Which occupied and virtual blocks of T1 and T2 matter: 8 electrons in 6 orbitals of isodiazene with its N1–H4 bond stretched to 1.20 Å

Isodiazene (H₂N₂, SMILES [NH2+]=[N-], with its heavy atoms numbered from the left), with its N1–H4 bond stretched from 1.06 to 1.20 Å. It lies in the xy plane. Bond lengths in Å: N1–N2 1.19. We keep 8 electrons in 6 localized RHF/6-31G orbitals, and freeze the other 8. Filled in the mean field: 1 = σ(N1–H4), 2 = sp(N2), 3 = πz(N1–N2), 4 = p(N2). Empty: 5 = πz*(N1–N2), 6 = σ*(N1–H4).

H = Σ h_pq E_pq + ½ Σ (pq|rs)(E_pq E_rs − δ_qr E_ps), where E_pq = a_p†a_q + b_p†b_q, and a and b annihilate up and down electrons. Our bounds are for this finite model, defined by these rounded integrals, with h_pq = h_qp, (pq|rs) = (qp|rs) = (rs|pq) and all others zero. Repulsion integrals under 3 were replaced by their mean field. All energies are in millihartree.
h11 = −3552, h22 = −3851, h33 = −3640, h44 = −3617, h55 = −3586, h66 = −2723, h12 = 48, h14 = −221, h16 = −491, h24 = −17, h26 = −31, h35 = 152, h46 = 150
(11|11) = 693, (11|22) = 266, (11|33) = 482, (11|44) = 316, (11|55) = 378, (11|66) = 622, (22|22) = 749, (22|33) = 390, (22|44) = 615, (22|55) = 597, (22|66) = 278, (33|33) = 568, (33|44) = 420, (33|55) = 506, (33|66) = 445, (44|44) = 635, (44|55) = 563, (44|66) = 322, (55|55) = 632, (55|66) = 368, (66|66) = 614
(13|13) = 34, (14|14) = 10, (15|15) = 16, (16|16) = 169, (23|23) = 23, (24|24) = 101, (25|25) = 93, (26|26) = 10, (34|34) = 10, (35|35) = 137, (36|36) = 17, (45|45) = 26, (46|46) = 35, (56|56) = 11
(11|12) = −5, (11|16) = 63, (11|24) = 9, (11|26) = −15, (11|35) = 117, (11|46) = 59, (22|14) = 20, (22|16) = 44, (22|26) = 25, (22|35) = −144, (22|46) = −91, (33|12) = −8, (33|14) = 28, (33|16) = 127, (33|35) = 75, (44|12) = −6, (44|14) = 26, (44|16) = 50, (44|26) = 15, (44|35) = −105, (44|46) = −80, (55|12) = −8, (55|14) = 27, (55|16) = 90, (55|26) = 14, (55|35) = −74, (55|46) = −56, (66|12) = −3, (66|14) = −7, (66|16) = 15, (66|24) = 4, (66|26) = −12, (66|35) = 93, (66|46) = 58
(12|16) = −7, (13|15) = 22, (13|25) = −6, (13|34) = 4, (13|36) = 20, (13|56) = 15, (14|16) = 33, (14|24) = −3, (14|46) = −7, (15|25) = −7, (15|36) = 14, (15|56) = 10, (16|26) = 3, (16|35) = 49, (16|46) = −15, (23|25) = −44, (24|26) = −27, (25|36) = −3, (26|35) = −9, (26|46) = −7, (34|45) = −14, (34|56) = 5, (35|46) = 45, (36|45) = 4, (36|56) = 11, (45|56) = −6

We want the energy E of the lowest singlet to within 0.2, using only some blocks of the three-index conditions. A block takes each factor from one class of the mean field's orbitals: occupied (o), {1,2,3,4}; virtual (v), {5,6}. The variational 2-RDM (two-electron reduced density matrix) lower bound, or bootstrap, is a semidefinite program. Its unknowns are the one- and two-body moments (expectation values), and it minimizes ⟨H⟩ under conditions that the true state meets. The moments that it finds, the minimizer, need not be those of any state. They can be taken real, and averaged over spin rotations and the changes of orbitals' signs that leave H unchanged. We start with the sum rules ⟨N⟩ = 8, ⟨E_pq N⟩ = 8⟨E_pq⟩ and ⟨S²⟩ = 0, and with ⟨O†O⟩ ≥ 0 for every O that removes two electrons (the P condition), adds two (Q) or moves one (G). At each step we try further conditions, shortlist them, and from that list keep the cheapest that meets the target, or else the cheapest that gains at least nine tenths as much as the best. A new block can be a matrix of its own, or share one with other blocks, which adds the entries between them. If it joins the last matrix that we kept, we count only the rise in cost.

For orbital 1, say, α1 = a1†a1, β1 = b1†b1, α1′ = 1 − α1, n1 = E11, m1 = 2 − n1, S1 is its spin, and z1 and d1 project on zero and double occupation. A configuration lists the number of electrons in each orbital. The upper bound comes from a trial state, here the lowest singlet eigenvector, at −17136.369. Its main configurations, with their weights rounded down, are 222200 94.0%, 220220 1.5%, 022202 1.2%, 221111 0.97%, 202220 0.59%, 222101 0.34%. Numbers are computed in floating point unless they are called proved. Proved bounds are rounded outwards. Unproved energies and gains can be off by 1 in their last digit, as we round them so that they add up. Working uses the printed numbers, an expectation value given without working uses the unrounded moments, and a 0 may be a small number rounded.

Step 1. P, Q and G give −17141.386, which leaves a gap of 5.017. We show a few of the moments, rounded, in units of 10⁻⁴. We mostly pick ones that differ a lot from the trial state's, or that a test below depends on.
moment | meaning | trial state | minimizer
z3 | πz(N1–N2) empty | 166 | 190
m1n5 | holes in σ(N1–H4) times electrons in πz*(N1–N2) | 48 | 332
m3n6 | holes in πz(N1–N2) times electrons in σ*(N1–H4) | 156 | 421
n5n6 | electrons in πz*(N1–N2) times electrons in σ*(N1–H4) | 158 | 637
S3·S6 | spin correlation of πz(N1–N2) and σ*(N1–H4) | 17 | 68
E51E63 | electrons from σ(N1–H4) to πz*(N1–N2) and from πz(N1–N2) to σ*(N1–H4) | −70 | −594
E53E64 | electrons from πz(N1–N2) to πz*(N1–N2) and from p(N2) to σ*(N1–H4) | −1882 | −2232
Against the trial state, the minimizer changes the terms of H that move no electrons by +6.83. Among the others, it saves most on moving two electrons from πz(N1–N2) and p(N2) to πz*(N1–N2) and σ*(N1–H4) (−3.29), then two electrons from σ(N1–H4) and πz(N1–N2) to πz*(N1–N2) and σ*(N1–H4) (−2.94), then an electron from πz(N1–N2) to πz*(N1–N2) (−2.31).
With K = n5 + n6 electrons excited, ⟨K(K − 1)⟩/⟨K⟩ would be 1 for double excitations alone. It is 0.99 in the trial state and 1.55 in the minimizer, whose excitations come in larger bunches.

To find the numbered tests, we scan thousands of simple three-index inequalities at the minimizer, and pick a few that it breaks, favouring short ones with a large estimated gain.

Erdahl's T1 condition is ⟨O†O + OO†⟩ ≥ 0 for any sum O of products of three annihilators. The three-body terms cancel.
(1) This tests the amplitude for moving two electrons from σ(N1–H4) and πz*(N1–N2) to πz(N1–N2) and σ*(N1–H4) with the T1 operators u = a1a3b6, v = a1b3a6 and w = a1b1a5, writing (u,v) for ⟨u†v + vu†⟩.
(u,u) = ⟨α1α3β6 + α1′α3′β6′⟩ = ⟨½ n6 + ¼ m1m3 − ¼ m1n6 − ¼ m3n6 + ⅓ S1·S3 − ⅓ S1·S6 − ⅓ S3·S6⟩ = ½(560) + ¼(162) − ¼(650) − ¼(421) + ⅓(−31) − ⅓(−9) − ⅓(68) = 22.75
(v,v) = ⟨α1β3α6 + α1′β3′α6′⟩ = ⟨½ n6 + ¼ m1m3 − ¼ m1n6 − ¼ m3n6 − ⅓ S1·S3 + ⅓ S1·S6 − ⅓ S3·S6⟩ = ½(560) + ¼(162) − ¼(650) − ¼(421) − ⅓(−31) + ⅓(−9) − ⅓(68) ≈ 37
(w,w) = ⟨α1β1α5 + α1′β1′α5′⟩ = ⟨½ n5 + z1 − ½ m1n5⟩ = ½(851) + 135 − ½(332) = 394.5
(u,v) = ⟨−a3†b6†b3a6⟩ = ⟨⅔ S3·S6⟩ = ⅔(68) ≈ 45
(u,w) = ⟨−a3†b6†b1a5⟩ = ⟨−⅙ E31E65 − ⅓ E61E35⟩ = −⅙(−327) − ⅓(163) ≈ 0.2
(v,w) = ⟨a6†b3†b1a5⟩ = ⟨⅓ E31E65 + ⅙ E61E35⟩ = ⅓(−327) + ⅙(163) ≈ −82
For O = 4u − 4v − w, (O,O) = 16(22.75) + 16(37) + 394.5 − 32(45) − 8(0.2) + 8(−82) ≈ −747, which is impossible. The trial state gives 2030.

T2 is like T1, but for products of a creator followed by two annihilators.
(2) This tests the amplitude for moving two electrons from σ(N1–H4) and πz*(N1–N2) to πz(N1–N2) and σ*(N1–H4) with the T2 operators u = b3†a3a5, v = b6†a5a6 and w = b1†a3a6.
(u,u) = ⟨α3β3′α5 + α3′β3α5′⟩ = ⟨½ m3 − z3 + ⅔ S3·S5⟩ = ½(592) − 190 + ⅔(−134) ≈ 16.7
(v,v) = ⟨α5α6β6′ + α5′α6′β6⟩ = ⟨½ n6 − d6 + ⅔ S5·S6⟩ = ½(560) − 172 + ⅔(−76) ≈ 57
(w,w) = ⟨β1′α3α6 + β1α3′α6′⟩ = ⟨½ m3 − ¼ m1m3 + ¼ m1n6 − ¼ m3n6 + ⅓ S1·S3 + ⅓ S1·S6 + ⅓ S3·S6⟩ = ½(592) − ¼(162) + ¼(650) − ¼(421) + ⅓(−31) + ⅓(−9) + ⅓(68) ≈ 322
(u,v) = ⟨a3†b6†b3a6⟩ = ⟨−⅔ S3·S6⟩ = −⅔(68) ≈ −45
(u,w) = ⟨−a6†b3†b1a5⟩ = ⟨−⅓ E31E65 − ⅙ E61E35⟩ = −⅓(−327) − ⅙(163) ≈ 82
(v,w) = ⟨−a3†b6†b1a5⟩ = ⟨−⅙ E31E65 − ⅓ E61E35⟩ = −⅙(−327) − ⅓(163) ≈ 0.2
For O = 5u + 2v − w, (O,O) = 25(16.7) + 4(57) + 322 + 20(−45) − 10(82) − 4(0.2) ≈ −753, which is impossible. The trial state gives 247.

A condition's cost is its number of Lagrange multipliers: one for an equation or inequality, and r(r + 1)/2 for each spin block with r rows, which makes 2034 for P, Q and G. Its least eigenvalue is that of its matrix at the current minimizer, in the moments' units, with a row for each distinct product of operators. Its gain is the rise in the bound when we add it and solve again.
condition | cost | least eigenvalue | gain
T1 on ooo | 220 | 9452 | 0.000
T1 on oov | 606 | −40 | 0.281
T1 on ovv | 146 | −17 | 0.143
T1 on vvv | 3 | 9472 | 0.000
T2 on o†oo | 2380 | −20 | 0.125
T2 on o†ov | 2608 | −40 | 1.117
T2 on o†vv | 146 | 9407 | 0.000
T2 on v†oo | 606 | 9402 | 0.000
T2 on v†ov | 664 | −26 | 0.165
T2 on v†vv | 39 | 57 | 0.000
We keep T2 on o†ov, and the gap falls to 3.900.

Step 2. The unit is now 10⁻⁵.
moment | meaning | trial state | minimizer
m4 | holes in p(N2) | 2181 | 3638
m1n6 | holes in σ(N1–H4) times electrons in σ*(N1–H4) | 5682 | 6252
n5n6 | electrons in πz*(N1–N2) times electrons in σ*(N1–H4) | 1584 | 4974
E64n6 | an electron from p(N2) to σ*(N1–H4), times electrons in σ*(N1–H4) | −463 | −748
E53E64 | electrons from πz(N1–N2) to πz*(N1–N2) and from p(N2) to σ*(N1–H4) | −18820 | −23102
⟨K(K − 1)⟩/⟨K⟩ is 1.38, against 0.99 in the trial state.

(3) This tests the amplitude for moving two electrons from σ(N1–H4) and p(N2) to σ*(N1–H4) with the T1 operators u = a1a6b6, v = a1b4a6 and w = a1b1a4.
(u,u) = ⟨α1α6β6 + α1′α6′β6′⟩ = ⟨½ m1 + d6 − ½ m1n6⟩ = 196
(v,v) = ⟨α1β4α6 + α1′β4′α6′⟩ = ⟨½ n6 + ¼ m1m4 − ¼ m1n6 − ¼ m4n6 − ⅓ S1·S4 + ⅓ S1·S6 − ⅓ S4·S6⟩ = 1074
(w,w) = ⟨α1β1α4 + α1′β1′α4′⟩ = ⟨1 − m1 − ½ m4 + z1 + ½ m1m4⟩ = 97011
(u,v) = ⟨b6†b4α1′ − b6†b4α6⟩ = ⟨−½ E64n6 + ⅓ E64m1 − ⅙ E61E14⟩ = 375
(u,w) = ⟨−a6†b6†b1a4⟩ = ⟨−½ E61E64⟩ = −3602
(v,w) = ⟨a6†b4†b1a4⟩ = ⟨−⅙ E61m4 + ⅓ E64E41⟩ = −167
For O = 20u − 7v + w, (O,O) = 400(196) + 49(1074) + 97011 − 280(375) + 40(−3602) − 14(−167) = −18705, which is impossible. The trial state gives 51942.

From here on we list a block on its own only if its least eigenvalue is negative, and among the six lowest for single blocks. We try only a few shared matrices: up to five that add a block to the last matrix that we kept and, from step 3, up to two that pair new blocks of the other type, T1 or T2. Where there are more to choose from, we compare their least eigenvalues, and favour low ones. We solve with 14 conditions, and list 8.
condition | cost | least eigenvalue | gain
T1 on oov | 606 | −16 | 0.002
T2 on o†oo | 2380 | −4.8 | 0.003
T2 on v†ov | 664 | −26 | 0.016
T2 on o†ov and o†oo in one matrix | 7244 | −267 | 0.931
T2 on o†ov and o†vv in one matrix | 1298 | −91 | 0.268
T2 on o†ov and v†oo in one matrix | 3038 | −274 | 0.670
T2 on o†ov and v†ov in one matrix | 3224 | −295 | 1.120
T2 on o†ov and v†vv in one matrix | 615 | −86 | 0.107
The last addition has cut the gain of T1 on oov from 0.281 to 0.002. We keep T2 on o†ov and v†ov in one matrix, and the gap falls to 2.780.

Step 3. The unit is now 10⁻⁴.
moment | meaning | trial state | minimizer
m4 | holes in p(N2) | 218 | 319
m1n6 | holes in σ(N1–H4) times electrons in σ*(N1–H4) | 568 | 613
m4n6 | holes in p(N2) times electrons in σ*(N1–H4) | 232 | 366
n5n6 | electrons in πz*(N1–N2) times electrons in σ*(N1–H4) | 158 | 416
E53E64 | electrons from πz(N1–N2) to πz*(N1–N2) and from p(N2) to σ*(N1–H4) | −1882 | −2221
⟨K(K − 1)⟩/⟨K⟩ is 1.29, against 0.99 in the trial state.

(4) This tests the amplitude for moving an electron from σ(N1–H4) to p(N2) with the T1 operators u = a1a6b6, v = a1b4a6 and w = a4a6b6.
(u,u) = ⟨α1α6β6 + α1′α6′β6′⟩ = ⟨½ m1 + d6 − ½ m1n6⟩ = ½(317) + 165 − ½(613) = 17
(v,v) = ⟨α1β4α6 + α1′β4′α6′⟩ = ⟨½ n6 + ¼ m1m4 − ¼ m1n6 − ¼ m4n6 − ⅓ S1·S4 + ⅓ S1·S6 − ⅓ S4·S6⟩ = ½(552) + ¼(100) − ¼(613) − ¼(366) − ⅓(−13) + ⅓(−10) − ⅓(−136) ≈ 103
(w,w) = ⟨α4α6β6 + α4′α6′β6′⟩ = ⟨½ m4 + d6 − ½ m4n6⟩ = ½(319) + 165 − ½(366) = 141.5
(u,v) = ⟨b6†b4α1′ − b6†b4α6⟩ = ⟨−½ E64n6 + ⅓ E64m1 − ⅙ E61E14⟩ = −½(−71) + ⅓(−6) − ⅙(−7) ≈ 35
(u,w) = ⟨−a4†a1 + a4†a1α6 + a4†a1β6⟩ = ⟨−½ E41 + ½ E41n6⟩ = −½(60) + ½(144) = 42
(v,w) = ⟨−a4†b6†b4a1⟩ = ⟨⅙ E61m4 − ⅓ E64E41⟩ = ⅙(46) − ⅓(−29) ≈ 17.3
For O = 4u − v − w, (O,O) = 16(17) + 103 + 141.5 − 8(35) − 8(42) + 2(17.3) ≈ −65, which is impossible. The trial state gives 137.

We solve with 14 conditions, and list 8.
condition | cost | least eigenvalue | gain
T1 on ovv | 146 | −2.4 | 0.008
T2 on o†oo | 2380 | −1.8 | 0.012
T2 on o†ov, v†ov and o†oo in one matrix | 9676 | −19 | 0.716
T2 on o†ov, v†ov and o†vv in one matrix | 1874 | −5.4 | 0.089
T2 on o†ov, v†ov and v†oo in one matrix | 4254 | −19 | 0.867
T2 on o†ov, v†ov and v†vv in one matrix | 903 | −9.6 | 0.187
T1 on ooo and ovv in one matrix | 702 | −15 | 0.204
T1 on oov and ovv in one matrix | 1312 | −11 | 0.347
We keep T2 on o†ov, v†ov and v†oo in one matrix, and the gap falls to 1.913.

Step 4.
moment | meaning | trial state | minimizer
m4 | holes in p(N2) | 218 | 286
n5n6 | electrons in πz*(N1–N2) times electrons in σ*(N1–H4) | 158 | 280
S4·S6 | spin correlation of p(N2) and σ*(N1–H4) | −99 | −131
E53 | an electron from πz(N1–N2) to πz*(N1–N2) | −718 | −806
E53E64 | electrons from πz(N1–N2) to πz*(N1–N2) and from p(N2) to σ*(N1–H4) | −1882 | −2121
Against the trial state, the minimizer changes the terms of H that move no electrons by +5.19. Among the others, it saves most on moving an electron from πz(N1–N2) to πz*(N1–N2) (−2.41), then two electrons from πz(N1–N2) and p(N2) to πz*(N1–N2) and σ*(N1–H4) (−2.09).

We solve with 12 conditions, and list 7.
condition | cost | least eigenvalue | gain
T1 on ovv | 146 | −2.3 | 0.010
T2 on o†oo | 2380 | −0.04 | 0.000
T2 on o†ov, v†ov, v†oo and o†oo in one matrix | 12012 | −14 | 1.135
T2 on o†ov, v†ov, v†oo and o†vv in one matrix | 2434 | −7.6 | 0.277
T2 on o†ov, v†ov, v†oo and v†vv in one matrix | 1183 | −11 | 0.211
T1 on oov and ovv in one matrix | 1312 | −9.8 | 0.202
T1 on ooo and ovv in one matrix | 702 | −8.6 | 0.091
We keep T2 on o†ov, v†ov, v†oo and o†oo in one matrix, and the gap falls to 0.778.

Step 5.
moment | meaning | trial state | minimizer
m4 | holes in p(N2) | 218 | 247
n5 | electrons in πz*(N1–N2) | 649 | 686
S4·S6 | spin correlation of p(N2) and σ*(N1–H4) | −99 | −112
E53 | an electron from πz(N1–N2) to πz*(N1–N2) | −718 | −741
E53E64 | electrons from πz(N1–N2) to πz*(N1–N2) and from p(N2) to σ*(N1–H4) | −1882 | −2003

We solve with 10 conditions, and list 4.
condition | cost | least eigenvalue | gain
T2 on o†ov, v†ov, v†oo, o†oo and o†vv in one matrix | 3554 | −3.6 | 0.371
T2 on o†ov, v†ov, v†oo, o†oo and v†vv in one matrix | 1743 | −3.1 | 0.300
T1 on oov and ovv in one matrix | 1312 | −0.33 | 0.000
T1 on ooo and ovv in one matrix | 702 | 2.1 | 0.000
We keep T2 on o†ov, v†ov, v†oo, o†oo and o†vv in one matrix, and the gap falls to 0.407.

Step 6.
moment | meaning | trial state | minimizer
m4 | holes in p(N2) | 218 | 234
n5 | electrons in πz*(N1–N2) | 649 | 669
n6 | electrons in σ*(N1–H4) | 486 | 501
E53 | an electron from πz(N1–N2) to πz*(N1–N2) | −718 | −735
E53E64 | electrons from πz(N1–N2) to πz*(N1–N2) and from p(N2) to σ*(N1–H4) | −1882 | −1929

We solve with 8 conditions, and list 3.
condition | cost | least eigenvalue | gain
T2 on o†ov, v†ov, v†oo, o†oo, o†vv and v†vv in one matrix | 1879 | −2.8 | 0.218
T1 on oov and ovv in one matrix | 1312 | 0.24 | 0.000
T1 on ooo and ovv in one matrix | 702 | 0.79 | 0.000
We keep T2 on o†ov, v†ov, v†oo, o†oo, o†vv and v†vv in one matrix, and the gap falls to 0.189.

T2′ extends T2 by letting each of its two squares add its own single annihilators, on any of the same orbitals, to O.
These six additions cost 27531, and meet the target. For comparison, P, Q and G would leave 2.888 with all of T1 at a cost of 2695, or 0.189 with all of T2′ at a cost of 30201.

For the conditions that we kept, the Lagrange multipliers write H as a constant plus terms with nonnegative expectation values (a sum-of-squares certificate, too long to print). Rounding them and the trial state, checking in exact arithmetic and rounding the result outwards proves −17136.558 ≤ E ≤ −17136.369.
Evaluating the certificate in the trial state shows where the remaining gap is, rounded so as to add up: 0.007 in Q and 0.182 in T2 on o†ov, v†ov, v†oo, o†oo, o†vv and v†vv in one matrix. The other conditions have under 0.001 each.